Onsager's lower bound for Rn²⁷⁺

The radon ion Rn²⁷⁺ has 59 electrons and a fixed nucleus, with H = Σᵢ(−½∇ᵢ² − 86/rᵢ) + W (continuum, nonrelativistic, atomic units), where W sums 1/rᵢⱼ over 1711 pairs. Bound its lowest energy E by replacing W with a one-electron potential.

Bounds are rounded outwards (lower ones down, upper ones up). Gaps and percentages come from the printed numbers.

The Hartree–Fock determinant [Kr] 4d¹⁰ 4f¹³ ²F° gives E ≤ −21554. Its repulsion, 6458, is a spherical Hartree energy of 6819 less X = 361 for exchange and self-interaction. Dropping W leaves hydrogenic shells with 2, 8, 18 and 31 electrons, so E ≥ −86²(2/2 + 8/8 + 18/18 + 31/32) ≥ −29353.

Smear each electron into a unit cloud ∝ exp(−|x − xᵢ|²/s²). By Newton's theorem two clouds repel by at most 1/rᵢⱼ, and the 59 clouds minus any screening charge σ have positive Coulomb energy, a square that we drop. If σ is a sum of Gaussians with charges q and radii a,

W ≥ Σᵢu(rᵢ) − D,  u(r) = Σq erf(r/√(a² + s²))/r − 1/(√(2π)s),  D = ΣΣqq′/√(π(a² + a′²)).

The electrons are now independent, so E is at least the sum of the 59 lowest levels of −½∇² − 86/r + u, less D. One Gaussian, with q = 50, a = 0.17 and s = 0.049, makes u = 50 erf(r/√0.031301)/r − 1/(0.049√(2π)) and D = 50²/(0.17√(2π)) ≤ 5866.80. Sturm counts bound the levels from below, per electron: 1s² −3388.62, 2s² −631.79, 2p⁶ −626.84, 3s² −175.23, 3p⁶ −167.95, 3d¹⁰ −151.69, 4s² −76.88, 4p⁶ −73.00, 4d¹⁰ −64.79, 4f¹³ −51.48, so E ≥ −16585.82 − 5866.80 ≥ −22453.

Mean radii run from 0.018 to 0.39, so let each electron take, at each r, the allowed s that makes u largest. Each row refits the parameters (the first four rows start from the later ones), and its gap is measured from −21554.

Gaussians in σ | total charge | allowed widths | E ≥ | gap | gap/X | seconds
1 | 50 | 0.049 | −22453 | 899 | 2.49 | 1
4 | 59 | 0.041 | −22182 | 628 | 1.74 | 1
4 | 58.8 | 0.024, 0.073 | −21991 | 437 | 1.21 | 1
4 | 59.06 | 0.02, 0.044, 0.099 | −21943 | 389 | 1.08 | 1
1 | 49.3 | all | −22290 | 736 | 2.04 | 0.6
2 | 57.6 | all | −21929 | 375 | 1.04 | 0.9
3 | 58.6 | all | −21901 | 347 | 0.961 | 2
4 | 58.7 | all | −21899 | 345 | 0.956 | 4

Of the first row's gap, more Gaussians alone remove 30%, free widths alone 18%, and both 62%.

With the single width 0.041, (q, a) = (1.3, 0.039), (4.3, 0.057), (15.8, 0.11), (37.6, 0.32) gives D ≤ 6436.75 and, per electron, the lower bounds 1s² −3333.76, 2s² −602.59, 2p⁶ −591.40, 3s² −170.63, 3p⁶ −162.43, 3d¹⁰ −143.95, 4s² −64.97, 4p⁶ −61.03, 4d¹⁰ −52.96, 4f¹³ −41.73, so E ≥ −15744.65 − 6436.75 ≥ −22182.

The last row's (q, a) = (1.7, 0.017), (5.7, 0.048), (15.3, 0.12), (36, 0.32) gives D ≤ 6699.72 (the unrounded sum of self-energies near 67.8, 270, 778, 1616 and cross terms near 215, 242, 215, 761, 716, 1819). At a few radii, with one term for each Gaussian and the smeared electron's self-energy last, adding the terms as rounded:

r | best s | u(r) | screened charge 86 − ru
0.01 | 0.012 | 86 + 128 + 143 + 127 − 33 = 451 | 81.5
0.02 | 0.014 | 68 + 122 + 142 + 127 − 28 = 431 | 77.4
0.05 | 0.023 | 33.5 + 93.0 + 133.8 + 125.6 − 17.3 = 368.6 | 67.6
0.1 | 0.037 | 17.0 + 55.9 + 113.2 + 122.2 − 10.8 = 297.5 | 56.3
0.2 | 0.063 | 8.5 + 28.5 + 73.7 + 110.6 − 6.3 = 215.0 | 43.0
0.5 | 0.15 | 3.40 + 11.40 + 30.59 + 68.73 − 2.66 = 111.46 | 30.3
1 | 0.39 | 1.70 + 5.70 + 15.29 + 35.82 − 1.02 = 57.49 | 28.5

Its lowest levels, beside those of the bare nucleus:

subshell | electrons | −86²/2n² | level ≥ | running sum
1s | 2 | −3698 | −3263.71 | −6527.42
2s | 2 | −925 | −585.26 | −7697.94
2p | 6 | −925 | −567.57 | −11103.36
3s | 2 | −411 | −165.57 | −11434.50
3p | 6 | −411 | −156.72 | −12374.82
3d | 10 | −411 | −139.79 | −13772.72
4s | 2 | −231 | −60.00 | −13892.72
4p | 6 | −231 | −55.91 | −14228.18
4d | 10 | −231 | −48.20 | −14710.18
4f | 13 | −231 | −37.58 | −15198.72

So E ≥ −15198.72 − 6699.72 ≥ −21899, and the gap of 345 is 1.6% of the upper bound's size and 5.3% of the repulsion. Deleting each Gaussian in turn, without refitting, costs 66, 337, 1025 and 1798.

Evaluating each step in the determinant splits the gap (uncertified):

source | first row | last row
smearing | 387 | 151
square: clouds about their spherical mean | 248 | 191
square: that mean minus σ | 225 | 1
the rest: orbital relaxation, mesh and rounding | 39 | 2

The hole energy, u minus the potential of σ, stands in for exchange. Per electron:

orbital | ⟨r⟩ | s there | exchange | hole energy | ratio
1s | 0.018 | 0.014 | −30.2 | −46.0 | 1.5
2s | 0.074 | 0.030 | −12.5 | −21.8 | 1.7
2p | 0.062 | 0.027 | −12.5 | −24.2 | 1.9
3s | 0.18 | 0.058 | −6.38 | −11.6 | 1.8
3p | 0.18 | 0.058 | −6.25 | −12.2 | 2.0
3d | 0.15 | 0.050 | −6.11 | −12.9 | 2.1
4s | 0.39 | 0.11 | −3.36 | −6.16 | 1.8
4p | 0.39 | 0.11 | −3.21 | −6.22 | 1.9
4d | 0.39 | 0.11 | −2.95 | −6.20 | 2.1
4f | 0.38 | 0.11 | −2.60 | −6.06 | 2.3

Summed over the determinant's electrons, hole energies overshoot exchange by 32, 89, 114 and 101 in shells n = 1, 2, 3 and 4. The gap is 9.6 times the 4f orbital's binding energy, 35.9, far too coarse for ionization energies.